Casimir inequalities for a spin-(3/2, 3/2, ½, ½) Heisenberg strip with four sites, one square and two pentagons per cell

Each cell n ∈ ℤ has spins aₙ, bₙ, cₙ and dₙ of lengths 3/2, 3/2, ½ and ½ (ħ = 1), and

H = Σₙ [2 (aₙ·bₙ + aₙ·cₙ + aₙ·dₙ + cₙ·bₙ₊₁ + dₙ·bₙ₊₁) − bₙ·aₙ₊₁].

Bound the ground-state energy per cell, e, in exact rationals by adding angular momenta.

Bounds and percentage ranges are rounded outwards (lower ends down, upper ends up), but a fraction's decimal after ≈ is rounded to the nearest. The gap and percentages come from the printed bounds.

Averaged over n, let x = ⟨aₙ·bₙ⟩, y = ⟨aₙ·cₙ + aₙ·dₙ + cₙ·bₙ₊₁ + dₙ·bₙ₊₁⟩/4 and z = ⟨bₙ·aₙ₊₁⟩, so that e = 2x + 8y − z. A block here is two groups of spins, with one coupling inside each and one between them. The pairs in a group of total length A add up to [A(A + 1) − Σs(s + 1)]/2, and groups of lengths A ≥ B have a scalar product in [−B(A + 1), AB]. A block's lowest level, averaged over its images under the lattice's symmetries, is a linear inequality on the means, and a linear program combines these.

Single bonds give x ≥ −15/4, y ≥ −5/4 and z ≤ 9/4, so e ≥ −15/2 − 10 − 9/4 = −79/4 = −19.75.

Blocks of three spins:
- a₁·(b₁ + c₁) ≥ −3/2×(2 + 1), so x + y ≥ −9/2 (the last optimum had −5).
- c₁·(a₁ + b₂) ≥ −½×(3 + 1), so y ≥ −1 (was −5/4).
Then e = 2(x + y) + 6y − z ≥ −9 − 6 − 9/4 = −69/4 = −17.25. An optimal point is x = −7/2, y = −1, z = 9/4.

Blocks of four spins:
- a₁·(b₁ + c₁ + d₁) ≥ −3/2×(5/2 + 1), so x + 2y ≥ −21/4 (was −11/2).
Then e = 2(x + 2y) + 4y − z ≥ −21/2 − 4 − 9/4 = −67/4 = −16.75. An optimal point is x = −13/4, y = −1, z = 9/4. Such blocks of five or six gain nothing in x, y and z alone.

All two-group blocks of up to six among seven consecutive spins (ordered a₁, b₁, c₁, d₁, a₂, …), with 11 unknowns, stay at −67/4.

From above, take products of blocks in which two groups at full length are coupled to their least total spin. The projection theorem gives the moments, and a bond between blocks has their product. Periods of 1 and 2 cells were searched.
- Single spins, repeated every two cells: point a₁, b₂, c₂, d₂ up and b₁, c₁, d₁, a₂ down. Then x = −9/4, y = −3/4 and z = 9/4, so e ≤ −51/4 = −12.75.
- Pairs: nothing lower was found.
- Up to five spins, repeated every two cells: couple a₁ + b₂ (spin 3) with c₁ + d₁ (spin 1) to total spin 2, pointing up, so that, for example, ⟨a₁·c₁⟩ = −1, ⟨aᶻ₁⟩ = 4/3 and ⟨cᶻ₁⟩ = −1/3; likewise a₂ + b₃ with c₂ + d₂, pointing down. Then x = −16/9, y = −1 and z = 16/9, so e ≤ −40/3 ≈ −13.3333.

Numerically, weighted clusters of 9 spins certify e ≥ −15.861 (0.1 s for the best cluster tried), and a matrix-product state of bond dimension 32 certifies e ≤ −15.207 (2 s). The gap between the rational bounds −67/4 and −40/3 is 3.417, about 22% of |e| ≈ 15.207. By the numerical bounds, the rational lower bound's own error is 26 to 46% of that gap.

The matrix-product state has x = −2.938, y = −0.939 and z = 1.819 (uncertified). Its excess over −67/4, which includes its own error, is the sum of each inequality's slack times its multiplier:

inequality | slack | multiplier | product
x + 2y ≥ −21/4 | 0.434 | 2 | 0.868
y ≥ −1 | 0.061 | 4 | 0.244
z ≤ 9/4 | 0.431 | 1 | 0.431

These products, from the rounded means, add up to 1.543.